Replacing the long-range repulsion in a C₁₁H₁₁ radical with one octagon by a short-range lower bound

The molecule is C₁₁H₁₁, with the SMILES [CH2]C1=CC(=C)C=CC(=C)C=C1. Its 11 carbons, numbered in that order, have one π orbital each, and the 11 bonds are 1–2–3–4–5, 6–7–8–9, 10–11, 2–11, 4–6 and 8–10. The Hamiltonian is H = −t Σ hᵢⱼ + U Σ nᵢ↑nᵢ↓ + Σ Vᵢⱼ(nᵢ − 1)(nⱼ − 1), where hᵢⱼ = Σσ (c†ᵢσ cⱼσ + h.c.) hops along a bond. Here t = 2.4 eV and U = 8 eV. The geometry is idealized as flat, with bonds of 1.4 Å, regular rings and radial bonds from the rings. The last sum has each pair of atoms once. At r Å apart, Vᵢⱼ is the screened form U/(2√(1 + 0.6117r²)) rounded to 0.01 eV, which at the shortest distances gives 2.70 eV at 1.40 Å, 1.93 eV at 2.328 Å and 1.77 eV at 2.59 Å.

E₀ is the lowest energy of this finite Pariser–Parr–Pople model with 11 π electrons. How much of the repulsion can a short-range model keep, while staying below it as an operator?

Bounds are rounded outwards (lower ones down, upper ones up), and the uniform repulsion W is rounded down. Errors come from the printed numbers.

Up to one-body terms the repulsion is ½Σᵢⱼ Vᵢⱼnᵢnⱼ, with Vᵢᵢ = U. Some of its rows are:
atom 1: 8.00, 2.70, 1.93, 1.30, 1.08, 1.05, 0.98, 1.05, 0.84, 1.30, 1.93
atom 2: 2.70, 8.00, 2.70, 1.77, 1.30, 1.42, 1.32, 1.42, 1.05, 1.77, 2.70
atom 3: 1.93, 2.70, 8.00, 2.70, 1.93, 1.77, 1.42, 1.32, 0.98, 1.42, 1.77
atom 6: 1.05, 1.42, 1.77, 2.70, 1.93, 8.00, 2.70, 1.77, 1.30, 1.42, 1.32
atom 7: 0.98, 1.32, 1.42, 1.77, 1.30, 2.70, 8.00, 2.70, 1.93, 1.77, 1.42
atom 8: 1.05, 1.42, 1.32, 1.42, 1.05, 1.77, 2.70, 8.00, 2.70, 2.70, 1.77

Put xᵢ = nᵢ − 1, so that Σxᵢ = 0; all eigenvalues below are on such neutral vectors. If V − W is positive semidefinite on them, dropping ½x·(V − W)x can only lower the energy. This is Onsager's argument, and it leaves the repulsion W and a one-body potential. The simpler model's ground state, tried in the full H, also gives an upper bound. A uniform on-site W can be as large as V's least eigenvalue, 4.594 eV, whose charge pattern is (0.07, −0.38, 0.33, −0.38, 0.07, 0.32, −0.33, 0.40, −0.09, −0.33, 0.32). With W = 4.59 eV, the dropped term's mean in H's numerical ground state is spread over V's eigenvectors as follows.

eigenvalue v | ⟨x²⟩ along it | ½(v − 4.59)⟨x²⟩
4.594 | 0.5490 | 0.001
4.806 | 0.4836 | 0.052
4.808 | 0.5171 | 0.056
5.261 | 0.4416 | 0.148
5.385 | 0.4284 | 0.170
5.906 | 0.2792 | 0.184
6.481 | 0.2024 | 0.191
6.561 | 0.1597 | 0.157
9.430 | 0.0841 | 0.204
10.063 | 0.0855 | 0.234

A small semidefinite program then chooses, for each of three ranges, a W that is positive semidefinite on neutral vectors and makes that mean nearly least, and V − W ⪰ 0 is checked exactly after rounding. The table has one entry of each symmetry class where some W isn't 0.

atom or pair | V | W on-site | W up to one bond | W up to two bonds
1 | 8.00 | 5.95 | 5.50 | 6.63
2 | 8.00 | 4.18 | 5.13 | 6.17
3 | 8.00 | 5.02 | 5.83 | 6.41
6 | 8.00 | 4.77 | 5.98 | 5.87
7 | 8.00 | 4.82 | 5.80 | 6.08
8 | 8.00 | 4.09 | 4.84 | 6.36
9 | 8.00 | 6.10 | 5.68 | 6.91
1–2 | 2.70 | 0 | 0.21 | 1.18
2–3 | 2.70 | 0 | 0.52 | 1.07
2–11 | 2.70 | 0 | 0.43 | 0.91
6–7 | 2.70 | 0 | 0.87 | 0.74
7–8 | 2.70 | 0 | 0.27 | 1.07
8–9 | 2.70 | 0 | 0.11 | 1.44
1–3 | 1.93 | 0 | 0 | 0.61
1–11 | 1.93 | 0 | 0 | 0.41
2–4 | 1.77 | 0 | 0 | 0.12
2–10 | 1.77 | 0 | 0 | 0.20
3–6 | 1.77 | 0 | 0 | 0.23
6–8 | 1.77 | 0 | 0 | 0.14
7–9 | 1.93 | 0 | 0 | 0.59
7–10 | 1.77 | 0 | 0 | 0.22

Each interacting model's energy is certified by Barta's inequality in Lieb's cone of spin-reflection-positive states, in about 0.7 s. The best determinant found gives −18.239 eV, which is 1.793 eV above the last row's upper bound. Errors are measured from that bound, as shares of this correlation energy.

W | largest eigenvalue of V − W | dropped term's mean in H's state | Σ⟨nᵢ↑nᵢ↓⟩ in the simpler model | E₀ ≥ | E₀ ≤ | lower bound's error
none (Hartree) | 10.06 | 8.812 | 2.67 | −31.747 | −16.921 | 653%
uniform on-site | 5.47 | 1.397 | 1.79 | −21.553 | −19.893 | 85%
on-site | 5.16 | 0.967 | 1.72 | −21.078 | −19.943 | 58%
up to one bond | 4.23 | 0.504 | 1.68 | −20.565 | −20.001 | 30%
up to two bonds | 1.62 | 0.200 | 1.64 | −20.237 | −20.028 | 11%
all of V | 0.00 | 0.000 | 1.62 | −20.033 | −20.032 | –

Cutting V off in the fluctuations x, while keeping the one-body potential, isn't safe. Taking U alone or U and the bonds' Vᵢⱼ as W leaves least eigenvalues of −3.41 and −3.35 eV in V − W, and gives energies of about −16.424 and −19.845 eV, both above E₀.